Positive operators on two qubits: is AB + BA ≥ 0?

X, Y, Z are Pauli matrices, and a string is a product of them. Show that A and B are nonnegative, and decide whether AB + BA ≥ 0, as it would be for numbers.
  (a) A = 7 + X₁X₂ − 4X₁Z₂ − 4Z₁Z₂; B = 4 − 2X₁ − 2X₂
  (b) A = 7 + 4X₁X₂ − 3X₁Z₂ + 2Z₁Z₂; B = 2 − X₁ + X₂
  (c) A = 8 + 2X₁X₂ − 4X₁Z₂ + 4Z₁Z₂; B = 7 + 4X₁ − 3X₂
  (d) A = 6 − 3X₁X₂ − 2X₁Z₂ − 2Z₁Z₂; B = 4 + X₁ + 3X₂

Bounds are rounded outwards (lower ones down, upper ones up).

(a) A sum Σ aP of mutually anticommuting strings squares to Σ a², so it is at least −√(Σ a²). Splitting the terms into such groups,
  −4X₁Z₂ − 4Z₁Z₂ ≥ −√(16 + 16) = −4√2
  X₁X₂ ≥ −1
and A ≥ 6 − 4√2 ≥ 0.34. Likewise
  −2X₁ − 2X₂ ≥ −4 (term by term)
and B ≥ 0. If A and B commuted, that would settle it. But AB − BA = 16iX₁Y₂ + 16iY₁Z₂ + 16iZ₁Y₂.

Anticommuting pairs drop out of the symmetric product: AB + BA = 56 − 32X₂ − 32X₁ + 8X₁X₂ + 16Z₂ − 32X₁Z₂ − 32Z₁Z₂. The question is whether M = AB + BA = 56 + 8H is nonnegative, where H = −4X₂ − 4X₁ + X₁X₂ + 2Z₂ − 4X₁Z₂ − 4Z₁Z₂.

Take the state (unnormalized, with Z = 1 on ↑):
  4|↑↑⟩ + |↑↓⟩ + 3|↓↑⟩ + 3|↓↓⟩ on sites 1 and 2, with ⟨X₁⟩ = ⟨X₁X₂⟩ = 6/7, ⟨X₂⟩ = 26/35, ⟨Z₂⟩ = ⟨Z₁Z₂⟩ = 3/7, ⟨X₁Z₂⟩ = 18/35
This gives ⟨H⟩ = −4·(26/35) − 4·(6/7) + 6/7 + 2·(3/7) − 4·(18/35) − 4·(3/7) = −296/35 ≤ −8.4571. Then ⟨M⟩ = 56 + 8·(−296/35) = −408/35 ≤ −11.6571, so the inequality is false. M's least eigenvalue (uncertified) is about −11.827.

(b) Grouping the terms,
  4X₁X₂ − 3X₁Z₂ ≥ −√(16 + 9) = −5
  2Z₁Z₂ ≥ −2
and A ≥ 0. Likewise
  −X₁ + X₂ ≥ −2 (term by term)
and B ≥ 0. But AB − BA = −6iX₁Y₂ − 4iY₁Z₂ + 4iZ₁Y₂.

Now AB + BA = 28 + 6X₂ − 6X₁ + 16X₁X₂ + 6Z₂ − 12X₁Z₂ + 8Z₁Z₂. The question is whether M = AB + BA = 28 + 2H is nonnegative, where H = 3X₂ − 3X₁ + 8X₁X₂ + 3Z₂ − 6X₁Z₂ + 4Z₁Z₂.

Take the state:
  2|↑↑⟩ − 3|↑↓⟩ + 3|↓↑⟩ − |↓↓⟩ on sites 1 and 2, with ⟨X₁⟩ = 18/23, ⟨X₂⟩ = −18/23, ⟨Z₂⟩ = 3/23, ⟨X₁X₂⟩ = −22/23, ⟨X₁Z₂⟩ = 6/23, ⟨Z₁Z₂⟩ = −13/23
This gives ⟨H⟩ = 3·(−18/23) − 3·(18/23) + 8·(−22/23) + 3·(3/23) − 6·(6/23) + 4·(−13/23) = −363/23 ≤ −15.7826. Then ⟨M⟩ = 28 + 2·(−363/23) = −82/23 ≤ −3.5652, so the inequality is false. M's least eigenvalue is about −3.590.

(c) Grouping the terms,
  −4X₁Z₂ + 4Z₁Z₂ ≥ −√(16 + 16) = −4√2
  2X₁X₂ ≥ −2
and A ≥ 6 − 4√2 ≥ 0.34. Likewise
  4X₁ − 3X₂ ≥ −7 (term by term)
and B ≥ 0. But AB − BA = 24iX₁Y₂ + 32iY₁Z₂ − 24iZ₁Y₂.

Now AB + BA = 112 − 32X₂ + 52X₁ + 28X₁X₂ − 32Z₂ − 56X₁Z₂ + 56Z₁Z₂. The question is whether M = AB + BA = 112 + 4H is nonnegative, where H = −8X₂ + 13X₁ + 7X₁X₂ − 8Z₂ − 14X₁Z₂ + 14Z₁Z₂.

Take the state:
  |↑↑⟩ + 3|↑↓⟩ − 3|↓↑⟩ − 2|↓↓⟩ on sites 1 and 2, with ⟨X₁⟩ = −18/23, ⟨X₂⟩ = 18/23, ⟨Z₂⟩ = −3/23, ⟨X₁X₂⟩ = −22/23, ⟨X₁Z₂⟩ = 6/23, ⟨Z₁Z₂⟩ = −13/23
This gives ⟨H⟩ = −8·(18/23) + 13·(−18/23) + 7·(−22/23) − 8·(−3/23) − 14·(6/23) + 14·(−13/23) = −774/23 ≤ −33.6521. Then ⟨M⟩ = 112 + 4·(−774/23) = −520/23 ≤ −22.6086, so the inequality is false. M's least eigenvalue is about −22.723.

(d) Grouping the terms,
  −3X₁X₂ − 2X₁Z₂ ≥ −√(9 + 4) = −√13
  −2Z₁Z₂ ≥ −2
and A ≥ 4 − √13 ≥ 0.39. Likewise
  X₁ + 3X₂ ≥ −4 (term by term)
and B ≥ 0. But AB − BA = −12iX₁Y₂ − 4iY₁Z₂ − 12iZ₁Y₂.

Now AB + BA = 48 + 30X₂ − 6X₁ − 24X₁X₂ − 4Z₂ − 16X₁Z₂ − 16Z₁Z₂. The question is whether M = AB + BA = 48 + 2H is nonnegative, where H = 15X₂ − 3X₁ − 12X₁X₂ − 2Z₂ − 8X₁Z₂ − 8Z₁Z₂.

Take the state:
  3|↑↑⟩ − 2|↑↓⟩ − |↓↑⟩ + 3|↓↓⟩ on sites 1 and 2, with ⟨X₁⟩ = ⟨X₂⟩ = −18/23, ⟨Z₂⟩ = −3/23, ⟨X₁X₂⟩ = 22/23, ⟨X₁Z₂⟩ = 6/23, ⟨Z₁Z₂⟩ = 13/23
This gives ⟨H⟩ = 15·(−18/23) − 3·(−18/23) − 12·(22/23) − 2·(−3/23) − 8·(6/23) − 8·(13/23) = −626/23 ≤ −27.2173. Then ⟨M⟩ = 48 + 2·(−626/23) = −148/23 ≤ −6.4347, so the inequality is false. M's least eigenvalue is about −6.491.